Choosing moments to bound the energy of a 2×3 ladder in the attractive Hubbard model

The six sites have one orbital each, and the seven bonds are 1–2–3, 4–5–6, 1–4, 2–5 and 3–6. The Hamiltonian is H = −t Σ hᵢⱼ + U Σ nᵢ↑nᵢ↓, where hᵢⱼ = Σσ (c†ᵢσ cⱼσ + h.c.) hops along a bond. Here t = 1 and U = −4, so energies are in units of t.

E₀ is the lowest energy of this finite lattice model with six electrons. Which of 11 families of constraints raise a lower bound on it most cheaply?

Bounds are rounded outwards (lower ones down, upper ones up), and in the table of candidates, shares between 1.5% and 2% are rounded down. Unless stated otherwise, gaps and percentages come from the printed numbers.

The one-electron levels are ±2.414, ±1 and ±0.414, so six free electrons close a shell below a gap of 0.828, at a total of −7.66. With the interaction, the best determinant found gives E₀ ≤ −15.0356, and a Lanczos vector of spin 0 over 400 determinants gives E₀ ≤ −15.6193. Their difference, 0.5837, serves as the correlation energy.

A ground state makes the matrix ⟨A†B⟩ positive semidefinite for A, B in any list of operators, and has ⟨A†(Σnᵢ − 6)⟩ = 0, so the least ⟨H⟩ under these conditions is a lower bound. The first list has 1, cᵢσ, nᵢ, nᵢ↑nᵢ↓, cᵢ↑cᵢ↓, the spins Sᵢ and their adjoints. Averaging over spin rotations, particle–hole conjugation and the four permutations of the sites that preserve H leaves 30 unknown moments, and the bound is −19.6569, which up to rounding is the free value plus U for three pairs. No state has the optimal moments found. They make site 2 empty, single and double with probabilities p₀ = 0.500, p₁ = 0.000 and p₂ = 0.500, for which Cauchy–Schwarz limits √(⟨h₁₂⟩² + ⟨h₂₃⟩² + ⟨h₂₅⟩²) to √(8p₁)(√p₀ + √p₂) = 0.00, yet they have √(1.414² + 1.414² + 0.000²) = 2.00.

At site 2 the equations of motion are
  [c₂↑, H] = −c₁↑ − c₃↑ − c₅↑ − 4n₂↓c₂↑,
  [n₂↓c₂↑, H] = −4n₂↓c₂↑ − (n₂↓c₁↑ − S⁻₂c₁↓ + c†₁↓c₂↑c₂↓) − (n₂↓c₃↑ − S⁻₂c₃↓ + c†₃↓c₂↑c₂↓) − (n₂↓c₅↑ − S⁻₂c₅↓ + c†₅↓c₂↑c₂↓).
They suggest some of these 11 candidates, each taken together with adjoints, spin-rotated images and i ↔ j:
- Hubbard operators: nᵢ↓cᵢ↑ on the 6 sites
- hops: Σσ c†ᵢσ cⱼσ on the 7 bonds
- spin-flip hops: c†ᵢ↑cⱼ↓ on the 7 bonds
- charge-dressed electrons: nᵢcⱼ↑ on the 7 bonds
- pair-dressed holes: c†ⱼ↓cᵢ↑cᵢ↓ on the 7 bonds
- spin twists: Sᵢ×Sⱼ on the 7 bonds
- spin-dressed Hubbard operators: Sᶻᵢ(nⱼ↓ − ½)cⱼ↑ + S⁻ᵢ(nⱼ↑ − ½)cⱼ↓ on the 7 bonds
- distant charge dressings: nᵢcₖ↑ on the 6 pairs i, k two bonds apart
- distant pair dressings: c†ₖ↓cᵢ↑cᵢ↓ on the 6 pairs i, k two bonds apart
- two-site density matrices: ρ ⪰ 0 on the 7 bonds
- four-site density matrices: ρ ⪰ 0 on the 10 connected sets of four

Each round tries every candidate left. The table gives the share of the remaining gap that it closes, and in brackets the moments that it adds. Of those that close at least 2% and a third of the round's largest share, the best per added moment is kept. A row ends when its family is kept. We stop after six rounds. Figures for sets whose bounds aren't printed use unrounded values.

candidate | round 1 | round 2 | round 3 | round 4 | round 5 | round 6
Hubbard operators | 85% (7)
hops | 42% (23) | 0% (23) | 0% (2) | 0% (2) | 0% (2) | 0% (2)
spin-flip hops | 48% (16) | 0% (16) | 11% (2) | 9% (2) | 7% (2) | 5% (2)
charge-dressed electrons | 0% (21) | 21% (25) | 9% (1) | 14% (2)
pair-dressed holes | 0% (16) | 11% (23) | 14% (1)
spin twists | 0% (8) | 0% (8) | 1% (1) | 1% (1) | 1% (1) | 0.4% (1)
spin-dressed Hubbard operators | 16% (26) | 14% (25) | 8% (1) | 8% (2) | 14% (3)
distant charge dressings | 0% (17) | 19% (23) | 1.8% (2) | 6% (6) | 18% (8) | 17% (12)
distant pair dressings | 0% (19) | 15% (25) | 5% (2) | 14% (6) | 15% (10) | 12% (14)
two-site density matrices | 34% (3) | 0% (0) | 0% (0) | 0% (0) | 0% (0) | 0% (0)
four-site density matrices | 99.7% (1041) | 99% (1034)

round | added | moments | largest block | seconds for the kept set | E₀ ≥ | gap/correlation energy
1 | Hubbard operators | 37 | 4 | 0.04 | −16.2195 | 103%
2 | four-site density matrices | 1071 | 20 | 2.1 | −15.6250 | 0.98%
3 | pair-dressed holes | 1072 | 20 | 1.7 | −15.6242 | 0.84%
4 | charge-dressed electrons | 1074 | 20 | 2.6 | −15.6235 | 0.72%
5 | spin-dressed Hubbard operators | 1077 | 20 | 2.9 | −15.6229 | 0.62%
6 | distant charge dressings | 1089 | 20 | 2.2 | −15.6223 | 0.51%

The charge-dressed electrons work together with the Hubbard operators: they raise the bound by under 0.001 in round 1, but by 0.128 in round 2. Once the Hubbard operators are in, the gain from four-site density matrices falls from 4.024 to 0.5945. Leaving one family out of the final set multiplies its gap by 1.71 (Hubbard operators), 51 (four-site density matrices), 1.34 (pair-dressed holes), 1.42 (charge-dressed electrons), 1.16 (spin-dressed Hubbard operators) and 1.20 (distant charge dressings).

Here are some uncertified moments of the optima found, beside the symmetry-averaged trial state's. Spin correlations are left out where the energy needn't fix them yet.

moment | round 1 | round 2 | round 6 | trial state
⟨n₁↑n₁↓⟩ | 0.420 | 0.407 | 0.407 | 0.407
⟨n₂↑n₂↓⟩ | 0.413 | 0.400 | 0.400 | 0.399
⟨h₁₂⟩ | 0.924 | 0.949 | 0.946 | 0.947
⟨h₁₄⟩ | 0.978 | 0.880 | 0.883 | 0.882
⟨h₂₅⟩ | 0.541 | 0.364 | 0.364 | 0.363
⟨S₁·S₂⟩ | – | −0.061 | −0.060 | −0.060
⟨S₁·S₄⟩ | – | −0.056 | −0.056 | −0.056
⟨S₂·S₅⟩ | – | −0.015 | −0.014 | −0.013

The mean occupations per one-electron orbital, each rounded on its own, are:

level | round 1 | round 2 | round 6 | trial state
−2.414 | 1.924 | 1.865 | 1.863 | 1.861
−1.000 | 1.707 | 1.674 | 1.679 | 1.681
−0.414 | 1.383 | 1.477 | 1.476 | 1.478
0.414 | 0.617 | 0.523 | 0.524 | 0.522
1.000 | 0.293 | 0.326 | 0.321 | 0.319
2.414 | 0.076 | 0.135 | 0.137 | 0.139

With the multipliers checked in interval arithmetic, the families kept give −15.6223 ≤ E₀ ≤ −15.6193. For other values of U, here is the bracket with the first list and Hubbard operators, and the share of it that one more family closes.

U | −8 | −2 | 1 | 2 | 4 | 8 | 16
E₀ ≤ | −26.177 | −11.159 | −6.281 | −5.159 | −3.619 | −2.177 | −1.178
E₀ ≥ | −26.828 | −11.466 | −6.384 | −5.466 | −4.220 | −2.828 | −1.634
hops | 0% | 0% | 0% | 0% | 0% | 0% | 0%
spin-flip hops | 0% | 0% | 0% | 0% | 0% | 0% | 0%
charge-dressed electrons | 21% | 23% | 23% | 18% | 16% | 17% | 16%
pair-dressed holes | 14% | 10% | 8% | 6% | 5% | 4% | 2%
spin twists | 0% | 0% | 0% | 0% | 0% | 0% | 0%
spin-dressed Hubbard operators | 12% | 15% | 17% | 18% | 22% | 42% | 63%
distant charge dressings | 13% | 24% | 21% | 14% | 7% | 2% | 0.3%
distant pair dressings | 10% | 19% | 18% | 12% | 5% | 2% | 0.2%
two-site density matrices | 0% | 0% | 0% | 0% | 0% | 0% | 0%
four-site density matrices | 99.5% | 99% | 99.5% | 99% | 99% | 99.7% | >99.9%